A particle in a floor plan of 15 rectangles

· · A B · ·
· · C D · ·
· E F G H I
J K L M N ·
O · · · · ·

The columns are 3, 1, 1, 4, 2 and 2 wide, and the rows, from the top, 3, 2, 1, 1 and 3 high. Bound the lowest eigenvalue λ of the continuum −∇² in the lettered region, with ψ = 0 on its walls. How is the kinetic energy shared between the directions?

Bounds, including the ranges in percent, are rounded outwards (lower ones down, upper ones up). Gaps and those ranges come from the printed bounds.

Enlarging the region lowers λ, so the enclosing 13×10 box gives λ ≥ π²(1/169 + 1/100) ≥ 0.1570. Rounding it into a disc of the same area 55 also lowers it (Faber–Krahn), so λ ≥ 2.4048²π/55 ≥ 0.3303. Along a wall-to-wall chord of length ℓ, the kinetic energy is at least π²/ℓ² per unit probability. Summed over the axis-parallel chords through a point, 1/ℓ² is 1/121 + 1/49 = 170/5929 in L and M; 1/100 + 1/49 = 149/4900 in F and G; 1/49 + 1/25 = 74/1225 in A, B, C and D; 1/121 + 1/16 = 137/1936 in J; 1/16 + 1/9 = 25/144 in O; 1/121 + 1/4 = 125/484 in K and N; and no less in E, H and I. So λ ≥ 170π²/5929 ≥ 0.2829.

The inscribed 5×7 rectangle ABCDFGLM gives λ ≤ 74π²/1225 ≤ 0.5963. A better trial state mixes the normalized ground states of two rectangles, each extended by zero: u₁ on ABCDFGLM (5×7, level 0.5963) and u₂ on EFGHKLMN (8×2, level 2.622). Where they overlap, (∫uᵢuⱼ, ∫∇uᵢ·∇uⱼ) is (0.260, 0.0928) for u₁u₂. These are rounded to the safe side, and ψ = 100u₁ + 3u₂ has ∫ψ² ≥ 10165 and ∫|∇ψ|² ≤ 6042.278, so λ ≤ 0.5945.

Hersch's method gives each shared edge its own number p, and adds p∫ψ² over that edge to the energy on one side and −p∫ψ² on the other, which changes nothing in total. Each rectangle then separates into intervals with these Robin coefficients at their ends (∞ at walls), and λ is at least the lowest rectangle's level. The table gives each interval's two coefficients and its ground state, with rounded constants and coordinates measured within the rectangle, and adds up the exact levels, each rounded down.

rectangle | x ends: ground state | y ends: ground state | level ≥
A | (∞, −0.87): sin(0.616x) | (−0.11, ∞): sin(0.442(3−y)) | 0.3800 + 0.1956 = 0.5756
B | (0.87, ∞): sin(0.629(4−x)) | (−0.13, ∞): sin(0.425(3−y)) | 0.3955 + 0.1802 = 0.5757
C | (∞, −0.83): sin(0.702x) | (0.07, 0.11): cos(0.295y − 0.23) | 0.4929 + 0.0870 = 0.5799
D | (0.83, ∞): sin(0.624(4−x)) | (0.28, 0.13): cos(0.433y − 0.57) | 0.3896 + 0.1874 = 0.5770
E | (∞, −1.81): sinh(1.69x) | (0.55, ∞): sin(1.86(1−y)) | −2.8597 + 3.4540 = 0.5943
F | (1.81, −0.62): sin(0.220x + 0.12) | (0.79, −0.07): cos(0.730y − 0.83) | 0.0484 + 0.5321 = 0.5805
G | (0.62, 1.68): sin(0.532(4−x) + 0.31) | (0.88, −0.28): sin(0.542y + 0.55) | 0.2825 + 0.2936 = 0.5761
H | (−1.68, 3.04): sinh(1.68(2−x) + 0.62) | (0.52, ∞): sin(1.85(1−y)) | −2.8185 + 3.4056 = 0.5871
I | (−3.04, ∞): sinh(3.04(2−x)) | (∞, ∞): sin(πy) | −9.2415 + 9.8696 = 0.6281
J | (∞, −1.78): sinh(1.78x) | (0.74, ∞): sin(1.94(1−y)) | −3.1682 + 3.7477 = 0.5795
K | (1.78, −0.94): sinh(0.810x + 0.49) | (∞, −0.55): sin(1.11y) | −0.6569 + 1.2347 = 0.5778
L | (0.94, −0.5): sinh(0.162x + 0.17) | (∞, −0.79): sin(0.777y) | −0.0262 + 0.6041 = 0.5779
M | (0.5, 0.91): sin(0.475(4−x) + 0.48) | (∞, −0.88): sin(0.593y) | 0.2257 + 0.3514 = 0.5771
N | (−0.91, ∞): sinh(0.852(2−x)) | (∞, −0.52): sin(1.14y) | −0.7252 + 1.3093 = 0.5841
O | (∞, ∞): sin(πx/3) | (∞, −0.74): sinh(0.721y) | 1.0966 − 0.5194 = 0.5772

Hence λ ≥ 0.5756, set by A. Subdividing tightens this. Each row below uses the optimal p on its grid for the lower bound, and Rayleigh–Ritz with piecewise biquadratic functions for the upper one. Graded parts grow as 1:3:5:… from both ends.

parts per side | numbers p | functions | lower | upper | gap/upper | time
1 | 19 | 39 | 0.5766 | 0.5890 | 2.1% | 9 ms
2 equal | 98 | 197 | 0.5796 | 0.5853 | 0.97% | 30 ms
4 equal | 436 | 873 | 0.5817 | 0.5842 | 0.43% | 60 ms
8 equal | 1832 | 3665 | 0.5828 | 0.5840 | 0.21% | 0.2 s
8 graded | 1832 | 3665 | 0.58333 | 0.58384 | 0.087% | 0.2 s
16 graded | 7504 | 15009 | 0.58366 | 0.58382 | 0.027% | 1.2 s

The certificate's 0.5756 closes 97% of the gap between Faber–Krahn's 0.3303 and the upper bound 0.58382.

Let T be the ground state's kinetic energy along the x axis. Multiplying that term by t is the same as dividing lengths along the axis by √t, and the new level is at most 0.58382 + (t − 1)T.

t | lower | upper | hence
0.25 | 0.29860 | 0.29865 | T ≤ 0.381
0.64 | 0.44776 | 0.44791 | T ≤ 0.378
0.81 | 0.51210 | 0.51230 | T ≤ 0.378
1.21 | 0.66200 | 0.66233 | T ≥ 0.372
1.44 | 0.74722 | 0.74763 | T ≥ 0.371
4 | 1.6270 | 1.6293 | T ≥ 0.347

With 0.58366 ≤ λ ≤ 0.58382, T is 63% to 65% of λ along x (the best trial state has 64.3%).